Anticommuting sets for the Majorana–Hubbard model on a tree of eight sites

The γᵢ are Hermitian, with γᵢγⱼ + γⱼγᵢ = 2δᵢⱼ, and act on 16 states, of both fermion parities. A string is a Hermitian product such as iγ₁γ₂, and squares to 1. Enclose the lowest eigenvalue E₀ of
  (a) H = 2iγ₁γ₂ + iγ₂γ₃ − iγ₃γ₄ + 2iγ₄γ₅ + 2iγ₅γ₆ + iγ₆γ₇ − iγ₆γ₈ + 2γ₁γ₂γ₃γ₄ + 2γ₂γ₃γ₄γ₅
  (b) H = −2iγ₁γ₂ + 2iγ₂γ₃ + iγ₃γ₄ + 2iγ₄γ₅ + iγ₅γ₆ + iγ₆γ₇ + iγ₆γ₈ + γ₂γ₃γ₄γ₅ + 3γ₃γ₄γ₅γ₆ + 2γ₄γ₅γ₆γ₇ + 2γ₄γ₅γ₆γ₈

Bounds are rounded outwards (lower ones down, upper ones up). Percentages come from the rounded numbers as printed.

(a) Giving each term its own lowest eigenvalue, E₀ ≥ −14. These terms anticommute:
  iγ₁γ₂ with iγ₂γ₃, γ₂γ₃γ₄γ₅
  iγ₂γ₃ with iγ₃γ₄
  iγ₃γ₄ with iγ₄γ₅
  iγ₄γ₅ with iγ₅γ₆, γ₁γ₂γ₃γ₄
  iγ₅γ₆ with iγ₆γ₇, iγ₆γ₈, γ₂γ₃γ₄γ₅
  iγ₆γ₇ with iγ₆γ₈
  γ₁γ₂γ₃γ₄ with γ₂γ₃γ₄γ₅
A sum Σ aP of mutually anticommuting strings squares to Σ a², so it is at least −√(Σ a²). Splitting the terms into such groups,
  2iγ₁γ₂ + 2γ₂γ₃γ₄γ₅ ≥ −√(4 + 4) = −2√2
  iγ₂γ₃ − iγ₃γ₄ ≥ −√(1 + 1) = −√2
  2γ₁γ₂γ₃γ₄ + 2iγ₄γ₅ ≥ −√(4 + 4) = −2√2
  2iγ₅γ₆ + iγ₆γ₇ − iγ₆γ₈ ≥ −√(4 + 1 + 1) = −√6
and E₀ ≥ −5√2 − √6 ≥ −9.5206.

Putting a = ⟨P⟩ gives Σ⟨P⟩² ≤ 1 on any such set. These inequalities can be added with weights, even where the sets overlap. The weighted sets
  4 × {iγ₁γ₂, iγ₂γ₃}
  4 × {iγ₃γ₄, iγ₄γ₅}
  5 × {iγ₄γ₅, γ₁γ₂γ₃γ₄}
  4 × {iγ₁γ₂, γ₂γ₃γ₄γ₅}
  3 × {γ₁γ₂γ₃γ₄, γ₂γ₃γ₄γ₅}
  2 × {iγ₅γ₆, γ₂γ₃γ₄γ₅}
  6 × {iγ₅γ₆, iγ₆γ₇, iγ₆γ₈}
add up to 8⟨iγ₁γ₂⟩² + 4⟨iγ₂γ₃⟩² + 4⟨iγ₃γ₄⟩² + 9⟨iγ₄γ₅⟩² + 8⟨iγ₅γ₆⟩² + 6⟨iγ₆γ₇⟩² + 6⟨iγ₆γ₈⟩² + 8⟨γ₁γ₂γ₃γ₄⟩² + 9⟨γ₂γ₃γ₄γ₅⟩² ≤ 28. By Cauchy–Schwarz, with each squared coupling divided by its coefficient in that sum,
  ⟨H⟩² ≤ 28·(4/8 + 1/4 + 1/4 + 4/9 + 4/8 + 1/6 + 1/6 + 4/8 + 4/9) = 812/9,
so E₀ ≥ −9.4986.

For an upper bound, start from the uniform mixture with iγ₂γ₃ = iγ₄γ₅ = −1, iγ₆γ₈ = 1. With c = cos θ and s = sin θ, U = exp(iθG/2) has U†PU = cP + i·sPG if P anticommutes with G. Apply U in turn for
  G = γ₁γ₃γ₄γ₅, c₁ = 4/5, s₁ = 3/5
  G = iγ₅γ₈, c₂ = 12/13, s₂ = −5/13
  G = iγ₇γ₈, c₃ = 21/29, s₃ = 20/29
  G = iγ₁γ₅, c₄ = 24/25, s₄ = 7/25
Only products of the fixed strings have nonzero means in the starting state, so ⟨iγ₁γ₂⟩ = −s₁c₄ = −72/125, ⟨iγ₂γ₃⟩ = −c₁ = −4/5, ⟨iγ₃γ₄⟩ = 0, ⟨iγ₄γ₅⟩ = −c₂c₄ = −288/325, ⟨iγ₅γ₆⟩ = s₂c₄ = −24/65, ⟨iγ₆γ₇⟩ = −c₂s₃ = −240/377, ⟨iγ₆γ₈⟩ = c₂c₃ = 252/377, ⟨γ₁γ₂γ₃γ₄⟩ = −c₁c₂s₄ = −336/1625, ⟨γ₂γ₃γ₄γ₅⟩ = −c₁c₂c₄ = −1152/1625. This gives ⟨H⟩ = 2·(−72/125) − 4/5 + 2·(−288/325) + 2·(−24/65) − 240/377 − 252/377 + 2·(−336/1625) + 2·(−1152/1625) ≤ −7.5991.

Hence −9.4986 ≤ E₀ ≤ −7.5991, a gap of 25% of the trial energy's depth below the spectrum's mean (at 0). Numerically (uncertified) E₀ ≈ −7.8077, so the lower bound has 89% of the slack.

(b) Term by term, E₀ ≥ −18. These terms anticommute:
  iγ₁γ₂ with iγ₂γ₃, γ₂γ₃γ₄γ₅
  iγ₂γ₃ with iγ₃γ₄, γ₃γ₄γ₅γ₆
  iγ₃γ₄ with iγ₄γ₅, γ₄γ₅γ₆γ₇, γ₄γ₅γ₆γ₈
  iγ₄γ₅ with iγ₅γ₆
  iγ₅γ₆ with iγ₆γ₇, iγ₆γ₈, γ₂γ₃γ₄γ₅
  iγ₆γ₇ with iγ₆γ₈, γ₃γ₄γ₅γ₆, γ₄γ₅γ₆γ₈
  iγ₆γ₈ with γ₃γ₄γ₅γ₆, γ₄γ₅γ₆γ₇
  γ₂γ₃γ₄γ₅ with γ₃γ₄γ₅γ₆
  γ₃γ₄γ₅γ₆ with γ₄γ₅γ₆γ₇, γ₄γ₅γ₆γ₈
  γ₄γ₅γ₆γ₇ with γ₄γ₅γ₆γ₈
Grouping the terms,
  −2iγ₁γ₂ + 2iγ₂γ₃ ≥ −√(4 + 4) = −2√2
  iγ₃γ₄ + 2iγ₄γ₅ ≥ −√(1 + 4) = −√5
  iγ₅γ₆ + iγ₆γ₇ + iγ₆γ₈ ≥ −√(1 + 1 + 1) = −√3
  3γ₃γ₄γ₅γ₆ + 2γ₄γ₅γ₆γ₇ + 2γ₄γ₅γ₆γ₈ ≥ −√(9 + 4 + 4) = −√17
  γ₂γ₃γ₄γ₅ ≥ −1
and E₀ ≥ −1 − 2√2 − √3 − √5 − √17 ≥ −11.9197.

The weighted sets
  4 × {iγ₁γ₂, iγ₂γ₃}
  3 × {iγ₃γ₄, iγ₄γ₅}
  1 × {iγ₁γ₂, γ₂γ₃γ₄γ₅}
  1 × {iγ₄γ₅, iγ₅γ₆}
  1 × {iγ₅γ₆, γ₂γ₃γ₄γ₅}
  1 × {iγ₅γ₆, iγ₆γ₇, iγ₆γ₈}
  2 × {iγ₆γ₇, iγ₆γ₈, γ₃γ₄γ₅γ₆}
  6 × {γ₃γ₄γ₅γ₆, γ₄γ₅γ₆γ₇, γ₄γ₅γ₆γ₈}
add up to 5⟨iγ₁γ₂⟩² + 4⟨iγ₂γ₃⟩² + 3⟨iγ₃γ₄⟩² + 4⟨iγ₄γ₅⟩² + 3⟨iγ₅γ₆⟩² + 3⟨iγ₆γ₇⟩² + 3⟨iγ₆γ₈⟩² + 2⟨γ₂γ₃γ₄γ₅⟩² + 8⟨γ₃γ₄γ₅γ₆⟩² + 6⟨γ₄γ₅γ₆γ₇⟩² + 6⟨γ₄γ₅γ₆γ₈⟩² ≤ 19. By Cauchy–Schwarz,
  ⟨H⟩² ≤ 19·(4/5 + 4/4 + 1/3 + 4/4 + 1/3 + 1/3 + 1/3 + 1/2 + 9/8 + 4/6 + 4/6) = 16169/120,
so E₀ ≥ −11.6079.

For an upper bound, start from the uniform mixture with iγ₁γ₂ = 1, iγ₄γ₅ = iγ₆γ₈ = −1. Apply U in turn for
  G = iγ₁γ₃, c₁ = 3/5, s₁ = 4/5
  G = iγ₇γ₈, c₂ = 21/29, s₂ = −20/29
  G = γ₃γ₄γ₅γ₈, c₃ = 12/13, s₃ = 5/13
  G = iγ₄γ₆, c₄ = 24/25, s₄ = −7/25
Then ⟨iγ₁γ₂⟩ = c₁ = 3/5, ⟨iγ₂γ₃⟩ = −s₁c₃ = −48/65, ⟨iγ₃γ₄⟩ = c₂s₃s₄ = −147/1885, ⟨iγ₄γ₅⟩ = −c₄ = −24/25, ⟨iγ₅γ₆⟩ = s₄ = −7/25, ⟨iγ₆γ₇⟩ = s₂c₄ = −96/145, ⟨iγ₆γ₈⟩ = −c₂c₃c₄ = −6048/9425, ⟨γ₂γ₃γ₄γ₅⟩ = −s₁c₃c₄ = −1152/1625, ⟨γ₃γ₄γ₅γ₆⟩ = −c₂s₃ = −105/377, ⟨γ₄γ₅γ₆γ₇⟩ = s₂ = −20/29, ⟨γ₄γ₅γ₆γ₈⟩ = −c₂c₃ = −252/377. This gives ⟨H⟩ = −2·(3/5) + 2·(−48/65) − 147/1885 + 2·(−24/25) − 7/25 − 96/145 − 6048/9425 − 1152/1625 + 3·(−105/377) + 2·(−20/29) + 2·(−252/377) ≤ −10.5193.

Hence −11.6079 ≤ E₀ ≤ −10.5193, a gap of 10% of the trial energy's depth below the spectrum's mean (at 0). Numerically E₀ ≈ −10.8982, so the lower bound has 65% of the slack.